Two-mode Dicke model of 2 qubits

N = 2 qubits with Pauli matrices X, Y, Z couple to two untruncated modes through q = a + a†, q′ = b + b† and y = ΣXᵢ/√N. In units of a's quantum,
H = a†a + 4b†b + 0.75ΣZᵢ + 0.4qy + 0.5q′y.
Enclose the ground energy E over all spin sectors, and ⟨q²⟩.

Bounds and percentage ranges are rounded outwards (lower ends down, upper ends up), and product states' energies are rounded up. Gaps and percentage errors come from the printed numbers.

With |A|² = A†A, a†a = |a − a†|²/4 + q²/4 − 1/2, so the commuting coordinates x = (q, q′, y) have the potential xᵀKx/4, with K = [1, 0, 0.8; 0, 4, 1; 0.8, 1, 0]. The qubits' splitting is Δ = 1.5. If their total spin were an oscillator (Holstein–Primakoff), the squared frequencies would be the eigenvalues of diag(1, 4, 1.5)(K + diag(0, 0, 1.5)), so z³ − 19.25z² + 47.29z − 14.64 = 0 and z ≈ 0.362, 2.46, 16.4. The unrounded roots estimate E as (Σ√z − 6.5)/2 − 1.5 ≈ −1.6381. A product state with ⟨X⟩ = 0, and each mode in its best Gaussian state, gives E ≤ −1.5000. Ritz's method on 9963 permutation-symmetric states about it gives E ≤ −1.6222, a gain of C ≈ 0.122.

From below, subtract |A|²/4 for one operator A on each mode and each qubit, as if the ground state were a Gaussian in x.
For a: A = (a − a†) + 0.913q − 0.018q′ + 0.357y. Its commutator leaves (0.913 − 1)/2 = −0.0435.
For b: A = 2(b − b†) − 0.035q + 1.988q′ + 0.377y. Its commutator leaves (3.976 − 4)/2 = −0.012.
For a qubit: A = −icY + 1.311(X − y/√2) + (0.405q + 0.214q′ + 1.203y)/√2. Its own X has the weight 1.311 + (1.203 − 1.311)/2 = 1.257, so c = 1.5/1.257 ≈ 1.1933 makes the commutator supply 0.75Z. In the sum over the group, Σ(X − y/√N)² = N − y² and its cross terms cancel, so the group costs 2(c² + 1.311²)/4 ≤ 1.5714.
Let W's rows be the linear forms in x that end each A. What is left of K is
K + diag(0, 0, 1.311²) − WᵀW = [0.001181, −0.000656, 0.000039; −0.000656, 0.001736, −0.000492; 0.000039, −0.000492, 0.001934].
That is positive semidefinite, with the nonzero pivots 0.0012, 0.0014, 0.0018, so E ≥ −0.0435 − 0.012 − 1.5714 = −1.6269.

With more digits, and with parts of W left out:
restriction | lower bound | gap/C | time
no x in the modes' A (adiabatic) | −4.001 | 19 | 20 ms
W diagonal | −2.546 | 7.6 | 10 ms
no q or q′ in the qubits' A | −1.739 | 0.96 | 10 ms
no y in the modes' A | −1.783 | 1.3 | 10 ms
no restriction | −1.6255 | 0.027 | 10 ms
The oscillator estimate is too low by 10% to 14% of C.

Re-optimized squares give H + 0.05q² ≥ −1.5665 and H − 0.05q² ≥ −1.6954. Subtracting E ≤ −1.6222 and dividing shows 1.114 ≤ ⟨q²⟩ ≤ 1.464 in the ground state, where a's vacuum has 1.

With one thing changed, and C taken afresh in each row:
change | product state's ⟨X⟩ | its energy | oscillator estimate | E | gap/C
mode–qubit couplings × 0.25 | 0 | −1.5000000 | −1.5069166 | [−1.5068927, −1.5068854] | 0.0011
× 0.5 | 0 | −1.50000 | −1.52865 | [−1.52822, −1.52809] | 0.0046
× 0.75 | 0 | −1.50000 | −1.56890 | [−1.56618, −1.56539] | 0.012
× 1.5 | 0.662 | −1.563 | unstable | [−1.857, −1.822] | 0.14
× 2 | 0.907 | −2.096 | unstable | [−2.372, −2.241] | 0.90
each N × 4 | 0 | −6.0000 | −6.1381 | [−6.1343, −6.1328] | 0.011
each N × 20 | 0 | −30.00000 | −30.13812 | [−30.13732, −30.13692] | 0.0029